CO¹³⁺ at a bond length of 1, 4fδ state: a lower bound for an excited state, by cutting at its nodes

An electron moves around two fixed nuclei on the z axis: A, of charge 8, at z = −0.5, and B, of charge 6, at z = 0.5. Its distances are a from A and b from B. In atomic units, without the constant Coulomb energy between A and B,
  H = −∇²/2 + V, with V = −8/a − 6/b.
Use the prolate spheroidal coordinates λ = a + b and μ = a − b, and let p = λ² − μ², so that λ ≥ 1, −1 ≤ μ ≤ 1 and V = 4μ/p − 28λ/p. The eigenfunctions with angular momentum 2 about the axis can be taken to be (x + iy)² times a function of λ times a function of μ. E is the energy of the one with no nodes in λ and one node in μ, named here by its united-atom limit. Numerically, E ≈ −5.97389 (computed). The task is to prove E ≥ −5.99 without a basis set.

With the factor (x + iy)² taken out, 0.5p(H + 5.99) acts as the sum of
  L = −(λ² − 1)∂²/∂λ² − 6λ∂/∂λ + 2.995λ² − 14λ and
  M = −(1 − μ²)∂²/∂μ² + 6μ∂/∂μ + 2μ − 2.995μ².
Let F be L's eigenvalue with no nodes, and G be M's with one node. If −5.99 is replaced by a higher energy, F + G falls, because p > 0, and it vanishes at E. So the claim is that F + G ≥ 0. Numerically F ≈ −4.9504 and G ≈ 4.9966, so the two lower bounds can afford to lose 0.0462 between them.

To bound an eigenvalue with n nodes, cut the range at any n points. Vanishing there is n conditions, so by the min–max principle the eigenvalue is at least the lowest of the pieces' own lowest eigenvalues, for functions that vanish at the cuts. Nothing is lost if the cuts are at the true nodes. By Barta's inequality, a piece's lowest eigenvalue is at least the infimum of w = Lφ/φ, or Mφ/φ, for any smooth φ that is positive inside it. Take φ to be exp(−S) times a factor that vanishes at the cuts, with separate coefficients in S on each piece. Each round works on one variable, and first tries moving its cuts, if any are free to move. If there are none, or that wins back too little of the loss, it adds a term instead. The terms to try are drawn at random from a short list, with some constants sized from the computed mean of λ. They are judged by the total over the pieces, since moving the cuts can share out a gain. Optimized values are only computed. The losses come from the printed numbers, as does the final percentage, which is rounded up.

λ needs no cut.
On λ ≥ 1, with φ = exp(−αλ),
  w = −α²(λ² − 1) + (6α − 14)λ + 2.995λ².
The best choice is α ≈ 1.37, for which inf w ≈ −5.59.

First cut μ at the node of the united atom's spherical harmonic, μ = 0.
On −1 ≤ μ ≤ 0, with φ = −μ exp(−αμ),
  w = 2α(1 − μ²)/μ + 6 − α²(1 − μ²) + (2 − 6α)μ − 2.995μ².
The best choice is α ≈ 0.000, for which inf w ≈ 1.0.
On 0 ≤ μ ≤ 1, with φ = μ exp(−αμ),
  w = 2α(1 − μ²)/μ + 6 − α²(1 − μ²) + (2 − 6α)μ − 2.995μ².
The best choice is α ≈ 0.000, for which inf w ≈ 5.0.

Round 1. The bounds lose 0.64 on F and 4.0 on G, so work on G. The lowest piece is −1 ≤ μ ≤ 0. A piece's level rises as it shrinks, so adjust the cut numerically, towards equal bounds. Rounded, the new cut is at μ = −0.08, and inf w on the pieces is 2.98 and 3.11.

Round 2. The bounds lose 0.64 on F and 2.0 on G, so work on G. An attempt to move the cut gains little. The piece whose bound is furthest below its own computed level is −0.08 ≤ μ ≤ 1, where the best S is about 0.242μ, for which w is 6.0, 5.9, 5.3, 4.6 and 3.7 at μ = 0, 0.2, 0.5, 0.7 and 0.9. Try another term in S:
  term | inf w on each piece
  ln(2 + μ) | 4.703, 5.085
  μ² | 4.788, 5.146
  μ³ | 4.638, 4.917
  μ⁴ | 4.499, 4.754
  μ⁶ | 4.277, 4.494
Keep μ², which has the highest total, so that S = αμ + βμ².

Round 3. The bounds lose 0.64 on F and 0.21 on G, so work on F. The best S is about 1.37λ, for which w is −3.13, −5.07, −5.02, 15.23 and 142.67 at λ = 1.1, 1.9, 3.3, 6.9 and 14.1. Try another term in S:
  term | inf w
  ln(1 + λ) | −5.050
  λ² | not tried, as it would send w to −∞ for large λ
  1/(1 + λ) | −5.045
  λ³ | not tried, as it would send w to −∞ for large λ
Keep 1/(1 + λ), so that S = αλ + β/(1 + λ).

Round 4. The bounds lose 0.095 on F and 0.21 on G, so work on G. The lowest piece is −1 ≤ μ ≤ −0.08. A piece's level rises as it shrinks, so adjust the cut numerically, towards equal bounds. Rounded, the new cut is at μ = −0.09465, and inf w on the pieces is 4.9922 and 4.9922.

Round 5. The bounds lose 0.095 on F and 0.0044 on G, so work on F. The best S is about 1.5534λ + 2.24/(1 + λ), for which w is −5.004, −4.960, −4.956, 1.905 and 57.573 at λ = 1.1, 1.9, 3.3, 6.9 and 14.1. Try another term in S:
  term | inf w
  λ³ | not tried, as it would send w to −∞ for large λ
  λ² | not tried, as it would send w to −∞ for large λ
  ln(3 + λ) | −4.9587
  1/λ | −4.9699
  ln(1 + λ) | −4.9522
Keep ln(1 + λ), so that S = αλ + β/(1 + λ) + γ ln(1 + λ).

The bounds are now about −4.9522 and 4.9922, whose sum is safely positive. So it is enough to prove F ≥ −4.97 and G ≥ 4.97. On each piece, try subsets of the terms, and keep the fewest that leave room for rounding. Round their coefficients one at a time, optimizing the rest again. With these rounded coefficients, each piece's inequality is one for a polynomial on an interval, and is proved by Bernstein subdivision:
  λ ≥ 1: φ = exp(−S) with S = 1.715λ + 1/(1 + λ) − 0.9 ln(1 + λ) gives w ≥ −4.97
  −1 ≤ μ ≤ −0.09465: φ = (−0.09465 − μ) exp(−S) with S = 0.25μ − 0.16μ² gives w ≥ 4.97
  −0.09465 ≤ μ ≤ 1: φ = (0.09465 + μ) exp(−S) with S = 0.256μ − 0.17μ² gives w ≥ 4.97
Hence F + G ≥ 0, and E ≥ −5.99, which is within 0.27% of the computed E.